Driven two-photon Jaynes–Cummings model with a Stark term: which of two sectors lies lower

A doublet (σz = ±1, σ₊ = σ₋† = |↑⟩⟨↓|) couples to an untruncated oscillator a. In units of a's quantum,
H = a†a + σz + 0.1σz a†a + 0.6(a²σ₊ + a†²σ₋) + 0.25(σ₊ + σ₋).
E₁ is the lowest energy among the states that H connects to |0,↓⟩ (no quanta), and E₂ the same for |1,↓⟩. Enclose E₂ − E₁.

Bounds are rounded outwards (lower ones down, upper ones up), and pivots are rounded down. Gaps come from the printed numbers.

First sector. a²σ₊ annihilates |0,↓⟩, and σ₊ and a†²σ₋ alternately generate |0,↓⟩, |0,↑⟩, |2,↓⟩, |2,↑⟩, |4,↓⟩, …. In this chain d(n) = ⟨n|H|n⟩ and β(n) = ⟨n−1|H|n⟩², counting sites from 0.
|2j,↓⟩: d(2j) = 2j − 1 − 0.1(2j) = 1.8j − 1, β(2j) = 0.36(2j)(2j−1).
|2j,↑⟩: d(2j+1) = 2j + 1 + 0.1(2j) = 2.2j + 1, β(2j+1) = 0.0625.
Thus d = −1, 1, 0.8, 3.2, 2.6, 5.4, 4.4, 7.6, … and β = 0, 0.0625, 0.72, 0.0625, 4.32, 0.0625, 10.8, 0.0625, ….

Second sector. a²σ₊ annihilates |1,↓⟩, and σ₊ and a†²σ₋ alternately generate |1,↓⟩, |1,↑⟩, |3,↓⟩, |3,↑⟩, |5,↓⟩, ….
|2j+1,↓⟩: d(2j) = (2j+1) − 1 − 0.1(2j+1) = 1.8j − 0.1, β(2j) = 0.36(2j+1)(2j).
|2j+1,↑⟩: d(2j+1) = (2j+1) + 1 + 0.1(2j+1) = 2.2j + 2.1, β(2j+1) = 0.0625.
Thus d = −0.1, 2.1, 1.7, 4.3, 3.5, 6.5, 5.3, 8.7, … and β = 0, 0.0625, 2.16, 0.0625, 7.2, 0.0625, 15.12, 0.0625, ….

In the first sector, ψ = (20, −3, 1) has Σψ² = 410 and Σdψ² = −400 + 9 + 0.8 = −390.2, and the links subtract 2(60√0.0625 + 3√0.72) ≥ 35.09, so ⟨H⟩ ≤ (−390.2 − 35.09)/410 ≤ −1.037. For any weight q > 0, a link can lower the energy by at most qψ(n)² + (β/q)ψ(n−1)², by a completed square. So H ≥ diag R, with R(n) = d(n) − q(n) − β(n+1)/q(n+1) and q(0) = 0. In the second sector, q(2j) = 0.625(2j+1) and q(2j+1) = 0.625 give, for n ≥ 1,
R(2j) = 1.8j − 0.1 − 0.625(2j+1) − 0.1 = 0.55j − 0.825,
R(2j+1) = 2.2j + 2.1 − 0.625 − 0.576(2j+2) = 1.048j + 0.323.
Beyond site 3, R(n) ≥ R(4) = 0.275 ≥ x = −0.159, so there the pivots of H − x, eliminated inwards by p(n) = d(n) − x − β(n+1)/p(n+1), are at least q(n). From q(4) = 3.125, rounding down:
p(3): 4.459 − 7.2/3.125 → 2.155
p(2): 1.859 − 0.0625/2.155 → 1.829
p(1): 2.259 − 2.16/1.829 → 1.078
p(0): 0.059 − 0.0625/1.078 → 0.001
All are positive, so E₂ ≥ −0.159 > −1.037 ≥ E₁.

Conversely, for E₂, ψ = (20, −5, 4) has Σψ² = 441 and Σdψ² = −40 + 52.5 + 27.2 = 39.7, and the links subtract 2(100√0.0625 + 20√2.16) ≥ 108.78, so ⟨H⟩ ≤ (39.7 − 108.78)/441 ≤ −0.156. For E₁, q(2j) = 0.8(2j) and q(2j+1) = 2.5 give
R(2j) = 1.8j − 1 − 0.8(2j) − 0.025 = 0.2j − 1.025,
R(2j+1) = 2.2j + 1 − 2.5 − 0.45(2j+1) = 1.3j − 1.95.
Beyond site 3, R(n) ≥ R(4) = −0.625 ≥ x = −1.04, and from q(4) = 3.2:
p(3): 4.24 − 4.32/3.2 → 2.89
p(2): 1.84 − 0.0625/2.89 → 1.818
p(1): 2.04 − 0.72/1.818 → 1.643
p(0): 0.04 − 0.0625/1.643 → 0.001
Hence 0.878 ≤ E₂ − E₁ ≤ −0.156 + 1.04 = 0.884.

With more digits, and the two gaps' sum relative to the splitting of about 0.880:
last site kept | E₁ | E₂ | both gaps/splitting | decided | time
1 | [−1.0394, −1.0307] | [−0.28, −0.12] | 0.19 | yes | 6 ms
2 | [−1.03809, −1.03796] | [−0.1605, −0.1571] | 0.0040 | yes | 5 ms
3 | [−1.038071, −1.038036] | [−0.15803, −0.15755] | 5.9e-4 | yes | 4 ms
4 | [−1.03806516, −1.03806488] | [−0.157922, −0.157903] | 2.2e-5 | yes | 5 ms
So 0.880142 ≤ E₂ − E₁ ≤ 0.880163 from the last row, against 0.9 without the coupling. The last row's upper states have ⟨a†a⟩ ≈ 0.00994 and ⟨σz⟩ ≈ −0.955, against ⟨a†a⟩ ≈ 1.06 and ⟨σz⟩ ≈ −0.901 (uncertified).

With the couplings scaled by λ:
λ | E₂ − E₁
0.25 | [0.900, 0.901]
0.5 | [0.900, 0.901]
0.75 | [0.896, 0.897]
1 | [0.880, 0.881]
1.25 | [0.802, 0.803]
1.5 | [0.556, 0.557]